Cluster expansion of a lattice gas on the lattice of corner-sharing octahedra: how to share the energy among clusters

The infinite lattice of corner-sharing octahedra consists of the integer points (x, y, z) with exactly one odd coordinate, with metric R² = x² + y² + z². Each site has an occupation n = 0 or 1, and H = Σ V nᵢnⱼ + Σ W nᵢnⱼnₖ − Σ μ nᵢ, counting each pair once, with couplings labelled by symmetry class. W₁ acts on every image of the equilateral triangle (1,0,0), (0,1,0), (0,0,1) (8/3 per site). W₂ acts on every image of the right triangle (−1,0,0), (1,0,0), (0,1,0) (4 per site).

class | R² | example | pairs per site
1 | 2 | (1,0,0) to (0,1,0) | 4
2 | 4 | (0,1,0) to (2,1,0), ends share 2 class-1 neighbours | 2
2′ | 4 | (−1,0,0) to (1,0,0), ends share 4 class-1 neighbours | 1

Bound the ground-state energy per site, E₀, for (V₁, V₂, V₂′, W₁, W₂, μ) = (4, 2, 3, 2, 2, 30), (5, 1, 2, −2, 1, 11) and (6, 5, 5, 1, −2, 5).

With spatial averages θ = ⟨n⟩, P = ⟨nᵢnⱼ⟩ and T = ⟨nᵢnⱼnₖ⟩, the energy per site is E = 4V₁P₁ + 2V₂P₂ + V₂′P₂′ + (8/3)W₁T₁ + 4W₂T₂ − μθ. If a cluster's energy ε averages to E over its symmetry images, then E₀ ≥ min ε. Equal shares divide each coefficient by the number of such terms in the cluster. Optimized shares, from a linear program, move weight between terms that are congruent under the lattice's symmetries. Consistent marginals also allow differences of congruent products that are not in H, which average to zero too. Every bound is checked exactly on all states. The clusters need not be nested, and a site's letter also stands for its value.

sites | cluster | terms in θ, P₁, P₂, P₂′, T₁, T₂ | states up to symmetry
6 | a (0,0,−1), b (1,0,0), c (0,1,0), d (2,1,0), e (1,2,0), f (0,0,1) | 6, 8, 2, 1, 2, 2 | 30
9 | a (0,0,−1), b (2,0,−1), c (0,−1,0), d (2,−1,0), e (1,0,0), f (0,1,0), g (2,1,0), k (0,0,1), l (2,0,1) | 9, 16, 4, 4, 8, 12 | 68
11 | a (0,0,−1), b (2,0,−1), c (0,−1,0), d (2,−1,0), e (−1,0,0), f (1,0,0), g (3,0,0), k (0,1,0), l (2,1,0), m (0,0,1), o (2,0,1) | 11, 24, 4, 6, 16, 24 | 246
12 | a (0,0,−1), b (2,0,−1), c (0,−1,0), d (2,−1,0), e (−1,0,0), f (1,0,0), g (3,0,0), k (0,1,0), l (2,1,0), m (1,2,0), o (0,0,1), p (2,0,1) | 12, 26, 5, 6, 16, 24 | 1344

The 6-site cluster can be checked by hand. The table below lists its states up to symmetry, with their sums of the terms in θ, P₁, P₂, P₂′, T₁, T₂, and their energies.
For (4, 2, 3, 2, 2, 30), equal shares for (θ, P₁, P₂, P₂′, T₁, T₂) are (−5, 2, 2, 3, 8/3, 4), which gives ε₁ ≥ −15. Adding −(1/12)(a + f) + (d + e) − (11/12)(b + c) + 2de − (1/6)(ab + ac + bf + cf) − (4/3)bc, which averages to 0, gives ε₁′ ≥ −67/6.
For (5, 1, 2, −2, 1, 11), equal shares are (−11/6, 5/2, 1, 2, −8/3, 2), which gives ε₂ ≥ −11/3. Adding (1/12)(a + f) + (5/6)(d + e) − (11/12)(b + c) − (1/4)de + (1/4)bc, which averages to 0, gives ε₂′ ≥ −11/4.
For (6, 5, 5, 1, −2, 5), equal shares are (−5/6, 3, 5, 5, 4/3, −4), which gives ε₃ ≥ −5/3. Adding (5/12)(a + f) − (5/12)(b + c), which averages to 0, gives ε₃′ ≥ −5/4.

abcdef | sums of its terms | 3ε₁ | 12ε₁′ | 6ε₂ | 12ε₂′ | 6ε₃ | 12ε₃′
000000 | 0, 0, 0, 0, 0, 0 | 0 | 0 | 0 | 0 | 0 | 0
000001 | 1, 0, 0, 0, 0, 0 | −15 | −61 | −11 | −21 | −5 | −5
000010 | 1, 0, 0, 0, 0, 0 | −15 | −48 | −11 | −12 | −5 | −10
000011 | 2, 0, 0, 0, 0, 0 | −30 | −109 | −22 | −33 | −10 | −15
000110 | 2, 1, 0, 0, 0, 0 | −24 | −48 | −7 | 3 | 8 | 16
000111 | 3, 1, 0, 0, 0, 0 | −39 | −109 | −18 | −18 | 3 | 11
001000 | 1, 0, 0, 0, 0, 0 | −15 | −71 | −11 | −33 | −5 | −15
001001 | 2, 1, 0, 0, 0, 0 | −24 | −110 | −7 | −24 | 8 | 16
001010 | 2, 1, 0, 0, 0, 0 | −24 | −95 | −7 | −15 | 8 | 11
001011 | 3, 2, 0, 0, 0, 0 | −33 | −134 | −3 | −6 | 21 | 42
001100 | 2, 0, 1, 0, 0, 0 | −24 | −95 | −16 | −33 | 20 | 35
001101 | 3, 1, 1, 0, 0, 0 | −33 | −134 | −12 | −24 | 33 | 66
001110 | 3, 2, 1, 0, 0, 0 | −27 | −71 | 3 | 12 | 51 | 97
001111 | 4, 3, 1, 0, 0, 0 | −36 | −110 | 7 | 21 | 64 | 128
011000 | 2, 1, 0, 0, 0, 0 | −24 | −134 | −7 | −33 | 8 | 6
011001 | 3, 3, 0, 0, 1, 0 | −19 | −119 | −4 | −26 | 47 | 89
011010 | 3, 2, 1, 0, 0, 0 | −27 | −134 | 3 | −3 | 51 | 92
011011 | 4, 4, 1, 0, 1, 0 | −22 | −119 | 6 | 4 | 90 | 175
011110 | 4, 4, 2, 0, 0, 0 | −24 | −86 | 28 | 54 | 112 | 214
011111 | 5, 6, 2, 0, 1, 0 | −19 | −71 | 31 | 61 | 151 | 297
100001 | 2, 0, 0, 1, 0, 0 | −21 | −86 | −10 | −18 | 20 | 50
100011 | 3, 0, 0, 1, 0, 0 | −36 | −134 | −21 | −30 | 15 | 40
100111 | 4, 1, 0, 1, 0, 0 | −45 | −134 | −17 | −15 | 28 | 66
101001 | 3, 2, 0, 1, 0, 1 | −12 | −65 | 21 | 33 | 27 | 59
101011 | 4, 3, 0, 1, 0, 1 | −21 | −89 | 25 | 51 | 40 | 85
101101 | 4, 2, 1, 1, 0, 1 | −21 | −89 | 16 | 33 | 52 | 109
101111 | 5, 4, 1, 1, 0, 1 | −24 | −65 | 35 | 78 | 83 | 171
111001 | 4, 5, 0, 1, 2, 2 | 19 | 28 | 35 | 53 | 68 | 136
111011 | 5, 6, 1, 1, 2, 2 | 16 | 28 | 45 | 83 | 111 | 222
111111 | 6, 8, 2, 1, 2, 2 | 19 | 76 | 70 | 140 | 172 | 344

For (4, 2, 3, 2, 2, 30), take particles only where x − y + z ≡ 1 mod 4 (6-site cell, space group R-3m). Its moments (θ, P₁, P₂, P₂′, T₁, T₂) are (1/2, 1/4, 0, 0, 1/8, 0), so E₀ ≤ −31/3. The table gives a lowest state of each cluster under equal shares, and its lower bounds. Gaps, in brackets, are relative to the ordering energy (a uniformly random configuration’s energy minus this one’s), −91/12 + 31/3 = 11/4. Consistent marginals gain nothing over optimized shares on these clusters.

sites | lowest state | equal | optimized
6 | 100111 | −15 (170%) | −67/6 (30%)
9 | 011001001 | −71/6 (55%) | −31/3
11 | 01101011001 | −397/33 (62%) | −31/3
12 | 011010110101 | −995/78 (88%) | −31/3

So E₀ = −31/3. On 6 sites equal shares pick 100111, which, averaged over the cluster's symmetries, gives ⟨b⟩ = 0 but ⟨a⟩ = 1, although these are congruent.

For (5, 1, 2, −2, 1, 11), take particles only where 2x + z ≡ 0 mod 4 (6-site cell, space group P4₂/mmc). Its moments are (1/3, 0, 1/6, 1/3, 0, 0), so E₀ ≤ −8/3. Gaps, in brackets, are relative to the ordering energy, 1/3 + 8/3 = 3. Consistent marginals gain nothing over optimized shares on these clusters.

sites | lowest state | equal | optimized
6 | 000011 | −11/3 (33%) | −11/4 (2.8%)
9 | 011001001 | −35/9 (41%) | −3 (11%)
11 | 01100001001 | −10/3 (22%) | −3 (11%)
12 | 011010000101 | −181/52 (27%) | −8/3

So E₀ = −8/3.

For (6, 5, 5, 1, −2, 5), take particles only at (0,1,0), with periods (2,2,0), (2,0,2), (0,2,2) (6-site cell, space group I4/mmm). Its moments are (1/6, 0, 0, 0, 0, 0), so E₀ ≤ −5/6. Gaps, in brackets, are relative to the ordering energy, 79/12 + 5/6 = 89/12. Consistent marginals gain nothing over optimized shares on these clusters.

sites | lowest state | equal | optimized
6 | 000011 | −5/3 (11%) | −5/4 (5.6%)
9 | 000000110 | −10/9 (3.7%) | −1 (2.2%)
11 | 00000000110 | −10/11 (1.0%) | −5/6
12 | 000000100110 | −5/4 (5.6%) | −5/6

So E₀ = −5/6.

The linear programs for the two largest clusters took 0.1 s on 11 sites and 1 s on 12 sites.